Ground-state bootstrap of coupled anharmonic modes

On the whole of ℝ², with ħ = 1, H = ½(p_x² + p_y²) + V and
  V = 0.5x⁴ − 0.5y² + y⁴ − 0.1xy².
Bound the ground energy E₀ on both sides.

Bounds, including derived ones, are rounded outwards (lower ones down, upper ones up). Widths, growth factors and percentages come from the printed numbers, and keep two significant digits.

The ground state is invariant under y → −y. The partial derivatives of V are
  V_x = 2x³ − 0.1y²
  V_y = 4y³ − 0.2xy − y
Stationarity, ⟨[H, O]⟩ = 0, gives
  O = xp_x: ⟨p_x²⟩ = 2⟨x⁴⟩ − 0.1⟨xy²⟩
  O = yp_y: ⟨p_y²⟩ = 4⟨y⁴⟩ − 0.2⟨xy²⟩ − ⟨y²⟩
  O = p_x: 2⟨x³⟩ − 0.1⟨y²⟩ = 0
So E₀ = ⟨ε⟩, with ε = 1.5x⁴ + 3y⁴ − 0.25xy² − y².

Every state has ⟨O†O⟩ ≥ 0, and the ground state also has ⟨O†[H, O]⟩ ≥ 0, as O cannot lower its energy. For O = ∂_x + W, with a polynomial W, these are ⟨P⟩ ≥ 0 and ⟨N⟩ ≥ 0, where
  P = xV_x + W² − W_x, N = ½V_xx − 2WV_x + 0.5|∇W|², and likewise in the other variables.

From below:
  O = ∂_x + x − 0.1y²: P₁ = 2x⁴ + 0.01y⁴ − 0.3xy² + x² − 1
  O = ∂_y + y: P₂ = 4y⁴ − 0.2xy² − 1
  ε − 0.5P₁ − 0.5P₂ = 0.5x⁴ + 0.995y⁴ − 0.5x² − y² + 1
This equals 0.61 + vᵀGv, where the positive pivots of G's Gaussian elimination show that it is a sum of squares:
  v = (y², x², 1), G = [0.995, 0, −0.5; 0, 0.5, −0.25; −0.5, −0.25, 0.39], pivots ≈ 1.0, 0.50, 0.014
Hence E₀ ≥ 0.61.

From above:
  O = ∂_x + 2.1x: N₃ = −8.4x⁴ + 0.42xy² + 3x² + 2.205
  O = ∂_y + 2.8y: N₄ = −22.4y⁴ + 1.12xy² + 11.6y² − 0.1x + 3.42
  −ε − 0.24N₃ − 0.16N₄ = 0.516x⁴ + 0.584y⁴ − 0.03xy² − 0.72x² − 0.856y² + 0.016x − 1.0764
This equals −1.67 + vᵀGv:
  v = (y², x², x, 1), G = [0.584, 0, −0.015, −0.428; 0, 0.516, 0, −0.364; −0.015, 0, 0.008, 0.008; −0.428, −0.364, 0.008, 0.5936], pivots ≈ 0.58, 0.52, 0.0076, 0.022
Hence E₀ ≤ 1.67.

Give weight 1 to x and y and weight 2 to each momentum. Both conditions, for all O up to a total weight, and stationarity, for products of two such O, form a semidefinite program in the moments. Its least and greatest ⟨H⟩ bound E₀, and its duals are checked exactly. The width between the bounds is relative to the zero-point energy, E₀ − min V ≈ 1.11.

constraints | free moments | lower | upper | width | seconds
⟨V⟩ with position moments only | 8 | −0.0670 | none | — | 0.02
weight 2, without ⟨O†[H, O]⟩ ≥ 0 | 7 | 0.624 | none | — | 0.03
weight 2 (8 operators) | 10 | 0.624 | 1.641 | 0.92 | 0.03
weight 3 (16 operators) | 20 | 1.0391 | 1.105 | 0.059 | 0.06
weight 4 (30 operators) | 30 | 1.044527 | 1.0460 | 0.0013 | 0.2
weight 5 (50 operators) | 48 | 1.04455511 | 1.0445581 | 2.7×10⁻⁶ | 0.4
weight 6 (80 operators) | 65 | 1.04455518 | 1.04455522 | 3.6×10⁻⁸ | 2

Trial states give E₀ ≤ 1.04468 (Hartree product) and E₀ ≤ 1.04455519 (44 oscillator states a variable). The bootstrap's upper bound passes the first at weight 5.

With constraints left out at weight 4, each bound's distance from the opposite end of the best interval, [1.04455518, 1.04455519], grows by the factor in brackets:

restriction | lower | upper
momenta appear in no product | 1.033 (×410) | 1.637 (×410)
⟨O†O⟩ only without momenta | 0.738 (×11000) | 1.198 (×110)
⟨O†[H, O]⟩ ≥ 0 only to weight 3, stationarity kept | 1.0391 (×190) | 1.105 (×42)
⟨O†O⟩ only to weight 3 | 1.0391 (×190) | 1.070 (×18)
no O of weight 4 acts on y | 1.0407 (×140) | 1.087 (×29)

The same constraints bound other means. The further columns are uncertified.

mean of | certified at weight 4 | a loose optimum at weight 2, without ⟨O†[H, O]⟩ ≥ 0 | Hartree product state
x | [0.01691, 0.01760] | 0.017 | 0.017
x² | [0.3612, 0.3624] | 0.50 | 0.36
y² | [0.3257, 0.3280] | 0.50 | 0.33
x²y² | [0.1176, 0.1194] | 0.25 | 0.12
x⁴ | [0.35392, 0.35417] | 0.25 | 0.35
p_x² | [0.70704, 0.70751] | 0.50 | 0.71

The covariance of x² and y² is in [−0.0013, 0.0018], which leaves its sign open. A Gaussian with variances 0.35 and 0.31, centred at (0.01, 0), gives E₀ ≤ 1.0773, above the best upper bound by 2.9% of the zero-point energy. The harmonic approximation min V + ½Σω, with min V ≈ −0.067 and ω ≈ 0.57, 1.45, gives 0.943, which is provably too low.